Bounds on the spin states of a linear bridge between formally t₂g³ and t₂g⁵ ions

The cluster has eight orbitals and 12 electrons, with model parameters in eV:
- ion A: orbitals xz, yz and xy at ε = −16, with yz raised by 1; U = 8, J = 1
- ligand L: orbitals x and y at ε = −6; U = 4, J = 1.2
- ion B: orbitals xz, yz and xy at ε = −26, with yz raised by 1; U = 8, J = 1
Each atom has Σ εᵢnᵢ + U Σ nᵢ↑nᵢ↓, plus Kanamori's (U − 5J/2)nᵢnⱼ − 2J Sᵢ·Sⱼ + J(c†ᵢ↑c†ᵢ↓cⱼ↓cⱼ↑ + h.c.) for each pair of its orbitals. The hopping −t Σσ (c†ᵢσ cⱼσ + h.c.) has t = 0.4 for A(xz)–L(x), A(yz)–L(y), B(xz)–L(x) and B(yz)–L(y).

E(S) is this finite model's lowest energy with total spin S, measured from −113 eV, the rounded minimum without hopping. Which spin is lowest, and how much of the Hilbert space does a proof need?

Bounds are rounded outwards (lower ones down, upper ones up, after a tiny safety margin that can shift even round values). Unless stated otherwise, differences and percentages come from the printed numbers, and those marked ≤ are rounded up.

Write n(s) for an atom with n electrons and spin s. The atomic multiplets used below are
- A: 3(3/2) at −32; 3(1/2) at −29; 4(1) at −28 and −27; 5(1/2) at −18
- L: 2(1) at −11.6; 2(0) at −9.2 and −6.8; 3(1/2) at −12; 4(0) at −12
- B: 4(1) at −68; 4(0) at −66.562 and −66; 5(1/2) at −69; 6(0) at −64

Sort the states of spin S into classes by the multiplet on each atom. If a state's parts have lengths xₖ, then ⟨H⟩ ≥ Σ fₖxₖ² − 2Σ τₖₗxₖxₗ, where fₖ is class k's atomic energy and τₖₗ, for l < k, is the norm of the hopping between two classes. So this comparison matrix's lowest eigenvalue bounds E(S) from below. H also conserves the parity of the electron count in each of {A(xz), L(x), B(xz)}, {A(yz), L(y), B(yz)}, A(xy) and B(xy), so each parity sector can have its own matrix, and E(S) is at least the least of their bounds. Numerically a lowest state lies in (odd, even, odd, even) for S = 1 and 2. There the matrix has 40 classes for S = 1 and 10 classes for S = 2, of which the table lists the main ones.

class | A L B | f | τ to earlier rows, S = 1 | τ to earlier rows, S = 2 | x² at the bound, S = 1 | true weight
1 | 3(3/2) 4(0) 5(1/2) | 0 | – | – | 0.976 | 0.978
2 | 3(1/2) 4(0) 5(1/2) | 3 | – | no such state | 0.0006 | <10⁻⁵
3 | 4(1) 3(1/2) 5(1/2) | 4 | 0.400 to 1, 0.400 to 2 | 0.400 to 1 | 0.010 | 0.010
4 | 3(3/2) 3(1/2) 6(0) | 5 | 0.400 to 1 | 0.400 to 1 | 0.006 | 0.006
5 | 4(1) 4(0) 4(1) | 5 | 0.400 to 3 | 0.400 to 3 | 0.00007 | 0.00002
6 | 4(1) 3(1/2) 5(1/2) | 5 | 0.400 to 1, 0.400 to 2 | 0.400 to 1 | 0.007 | 0.006
7 | 4(1) 4(0) 4(0) | 7 | 0.400 to 3 | no such state | 0.00003 | 0.00002
8 | 4(1) 4(0) 4(0) | 7.438 | 0.526 to 6 | no such state | 0.00003 | 0.00002
9 | 4(1) 2(1) 6(0) | 9.4 | 0.400 to 3, 0.231 to 4 | 0.400 to 3, 0.400 to 4 | 0.00004 | 0.00002
10 | 4(1) 2(0) 6(0) | 11.8 | 0.400 to 3, 0.327 to 4 | no such state | 0.00003 | 0.00002
11 | 4(1) 2(0) 6(0) | 12.8 | 0.327 to 4, 0.400 to 6 | no such state | 0.00002 | 0.00002
12 | 5(1/2) 2(1) 5(1/2) | 14.4 | 0.400 to 3, 0.400 to 6 | 0.400 to 3, 0.400 to 6 | 0.00003 | 0.00002
13 | 4(1) 2(0) 6(0) | 15.2 | 0.327 to 4, 0.400 to 6 | no such state | 0.00002 | 0.00001
14 | 5(1/2) 2(0) 5(1/2) | 16.8 | 0.346 to 3, 0.346 to 6 | no such state | 0.00002 | <10⁻⁵
the rest | … | … | … | … | 0.00003 | 0.00002

With their entries unrounded, the whole matrices' lowest eigenvalues are at least −0.10616 and −0.10290. Next, keep all states below a cut in f. Alone they give an upper bound. Keeping their coupling to the rest, whose own block is replaced by floors from its comparison matrix, gives a lower bound. For S = 1 the cuts keep 1, 5, 57, 148 and 233 of 378 states. The last row is a verified diagonalization, and the others took 1.3 s in all.

method | E(1) | E(2)
classes by charge alone | ≥ −0.15282 | ≥ −0.11211
classes by multiplet | ≥ −0.11197 | ≥ −0.10458
classes by multiplet and parity | ≥ −0.10616 | ≥ −0.10290
cut at 1 eV | [−0.107, 0.001] | [−0.103, 0.001]
cut at 3 eV | [−0.107, 0.001] | [−0.103, 0.001]
cut at 6 eV | [−0.10441, −0.10183] | [−0.10290, −0.10202]
cut at 10 eV | [−0.10345, −0.10229] | [−0.10290, −0.10255]
cut at 16 eV | [−0.10345, −0.10343] | [−0.10290, −0.10289]
all states | [−0.103444, −0.103443] | [−0.102894, −0.102893]

For S = 1 the multiplet bound in the sector shown misses the last row's upper end by 0.002717 eV, or 2.6% of |E(1)|, which measures the gain from hopping. Making the true state's couplings between classes all negative accounts for 0.2% of the unrounded slack; that part is interference around loops of classes. The ground state is a triplet, as the same diagonalization puts the spins not shown at or above 2.354 eV, and the quintet is 0.549 to 0.551 meV higher. Given its upper bound, the rows down to classes by multiplet and parity already exclude the other spin shown.

With every hopping scaled, the bound by multiplet and parity and a numerical eigenvector give these brackets.

factor | E(1) | E(2) | width/|E(1)|
0.25 | [−0.00651, −0.00649] | [−0.00650, −0.00649] | ≤0.31%
0.5 | [−0.02614, −0.02596] | [−0.02593, −0.02592] | 0.69%
1.5 | [−0.246, −0.231] | [−0.22860, −0.22859] | 6.5%
2 | [−0.453, −0.407] | [−0.39969, −0.39968] | 11%